Bounds from the relative motion of a pair: 3 spin-polarized electrons in a 2D trap at coupling 2

In the 2D continuum and in oscillator units, 3 spin-polarized electrons have H = Σ (pᵢ² + rᵢ²)/2 + Σ 2/rᵢⱼ, with three pairs. Bound the lowest energy E.

Final and intermediate bounds are rounded outwards (lower ones down, upper ones up), with their coefficients rounded in the safe direction. Gaps come from the printed bounds.

1. Hall and Post's identity. Σ pᵢ² = ((Σ pᵢ)² + Σ (pᵢ − pⱼ)²)/3, and the same holds for positions. So H is the centre of mass, at 1, plus 2/3 of a sum over pairs of h = −∇² + r²/4 + 3/r. All 3 pairs are odd in r.

2. The pair. If φu > 0 and Q = r(h − ε)(φu)/φ ≥ 0, then h ≥ ε at that angular momentum, by Barta's inequality. The polynomial u is the series solution of Q = 0, cut off and rounded down.
Odd pairs are lowest at ℓ = 1.
ε = 3.58, φ = r·exp(−0.225r²): Q = −ru″ − (3 − 0.9r²)u′ + (3 − 1.78r + 0.0475r³)u.
Then u = 1 + r gives Q ≥ 1.22r − 0.88r² + 0.0475r³ + 0.0475r⁴ ≥ r(r − 2.18)²(0.2546 + 0.0475r), term by term.
Hence E ≥ 1 + 2·3.58 = 8.16.

3. A trial state. Fill the unit oscillator's orbitals, labelled by right and left circular quanta: (0,0) (1,0) (0,1) for all spins parallel. The pair distribution follows from the form factors ⟨a|e^(ik·r)|b⟩, quoted without e^(−x/2), where x = k²/2. Each mode contributes the Laguerre polynomial Lₙ(y) on the diagonal, and the squared modulus (m!/n!)y^(n−m)[Lₘ^(n−m)(y)]² between m < n quanta, with y = x/2. The squared form factors between different orbitals are x/2 for (0,0)(1,0), (0,0)(0,1); x²/4 for (1,0)(0,1).
The diagonal form factors sum to 3 − x, whose square is 9 − 6x + x².
Exchange removes the sum of all squared moduli, 3 + x².
Halving the rest, Σ⟨e^(ik·rᵢⱼ)⟩ = (3 − 3x)e^(−x). By Fourier transformation, xʲe^(−x) adds to ⟨rˢ⟩ the Gaussian's value times (−s/2)(1 − s/2)…(j − 1 − s/2).
In Σ⟨1/rᵢⱼ⟩ the powers of x count as 1, 1/2 times √(π/2), which gives (3 − 3/2)·√(π/2) ≤ 1.8800.
No particle can lose a quantum, so the centre of mass is in its ground state, and the relative motion has the oscillator energy 2 + 2 = 4, half of it kinetic.

4. The upper bound. Stretching only the relative coordinates by t gives ⟨H⟩ ≤ 1 + 2/t² + 2t² + 3.76/t. At t = 1.2, E ≤ 8.403.

Result: 8.16 ≤ E ≤ 8.403. The gap is 7.1% of the trial energy's rise above the free level, 8.403 − 5 = 3.403. The pair's numerical solution, which guided each ε, would raise 8.16 to 8.293 (uncertified).

Second case. 3 spin-polarized electrons have H = Σ (pᵢ² + rᵢ²)/2 + Σ 3.3/rᵢⱼ, with three pairs.

1. Hall and Post's identity. Σ pᵢ² = ((Σ pᵢ)² + Σ (pᵢ − pⱼ)²)/3, and the same holds for positions. So H is the centre of mass, at 1, plus 2/3 of a sum over pairs of h = −∇² + r²/4 + 4.95/r. All 3 pairs are odd in r.

2. The pair.
Odd pairs are lowest at ℓ = 1.
ε = 4.38, φ = r·exp(−0.2r²): Q = −ru″ − (3 − 0.8r²)u′ + (4.95 − 2.78r + 0.09r³)u.
Then u = 1 + 1.6r gives Q ≥ 0.15 + 5.14r − 3.17r² + 0.09r³ + 0.144r⁴ ≥ r(r − 2.51)²(0.8128 + 0.144r), term by term.
ε = 4.522, φ = r·exp(−0.24r²): Q = −ru″ − (3 − 0.96r²)u′ + (4.95 − 2.602r + 0.0196r³)u.
Then u = 1 + 1.65r + 0.695r² gives Q ≥ 0.0055r + 0.7309r² − 0.4544r³ + 0.03234r⁴ + 0.01362r⁵ ≥ r²(r − 2.64)²(0.1042 + 0.01362r), term by term.
The first polynomial gives E ≥ 1 + 2·4.38 = 9.76, and the last E ≥ 1 + 2·4.522 = 10.044.

3. A trial state. As in the last case.

4. The upper bound. Stretching only the relative coordinates by t gives ⟨H⟩ ≤ 1 + 2/t² + 2t² + 6.204/t. At t = 1.32, E ≤ 10.333.

Result: 10.044 ≤ E ≤ 10.333. Relative to the trial energy's rise above the free level, 10.333 − 5 = 5.333, the gaps are 10.7% (first polynomial) and 5.4% (last polynomial). The pair's numerical solution would raise 10.044 to 10.088 (uncertified).

Third case. 3 spin-polarized electrons have H = Σ (pᵢ² + rᵢ²)/2 + Σ 4.7/rᵢⱼ, with three pairs.

1. Hall and Post's identity. Σ pᵢ² = ((Σ pᵢ)² + Σ (pᵢ − pⱼ)²)/3, and the same holds for positions. So H is the centre of mass, at 1, plus 2/3 of a sum over pairs of h = −∇² + r²/4 + 7.05/r. All 3 pairs are odd in r.

2. The pair.
Odd pairs are lowest at ℓ = 1.
ε = 5.12, φ = r·exp(−0.155r²): Q = −ru″ − (3 − 0.62r²)u′ + (7.05 − 3.88r + 0.1539r³)u.
Then u = 1 + 2.3r gives Q ≥ 0.15 + 12.3r − 7.50r² + 0.153r³ + 0.353r⁴ ≥ r(r − 2.521)²(1.9328 + 0.353r), term by term.
ε = 5.34, φ = r·exp(−0.22r²): Q = −ru″ − (3 − 0.88r²)u′ + (7.05 − 3.58r + 0.0564r³)u.
Then u = 1 + 2.35r + 1.62r² gives Q ≥ 0.0275r + 5.076r² − 2.892r³ + 0.1325r⁴ + 0.09136r⁵ ≥ r²(r − 2.801)²(0.64429 + 0.09136r), term by term.
ε = 5.409, φ = r·exp(−0.245r²): Q = −ru″ − (3 − 0.98r²)u′ + (7.05 − 3.449r + 0.0099r³)u.
Then u = 1 + 2.35r + 1.639r² + 0.3835r³ gives Q ≥ 0.0065r + 0.0003r² + 0.27310r³ − 0.17194r⁴ + 0.016226r⁵ + 0.0037966r⁶ ≥ r³(r − 2.72)²(0.03687 + 0.0037966r), term by term.
The first polynomial gives E ≥ 1 + 2·5.12 = 11.24, and the last E ≥ 1 + 2·5.409 = 11.818.

3. A trial state. As in the last case.

4. The upper bound. Stretching only the relative coordinates by t gives ⟨H⟩ ≤ 1 + 2/t² + 2t² + 8.836/t. At t = 1.43, E ≤ 12.247.

Result: 11.818 ≤ E ≤ 12.247. Relative to the trial energy's rise above the free level, 12.247 − 5 = 7.247, the gaps are 13.9% (first polynomial) and 5.9% (last polynomial). The pair's numerical solution would raise 11.818 to 11.833 (uncertified).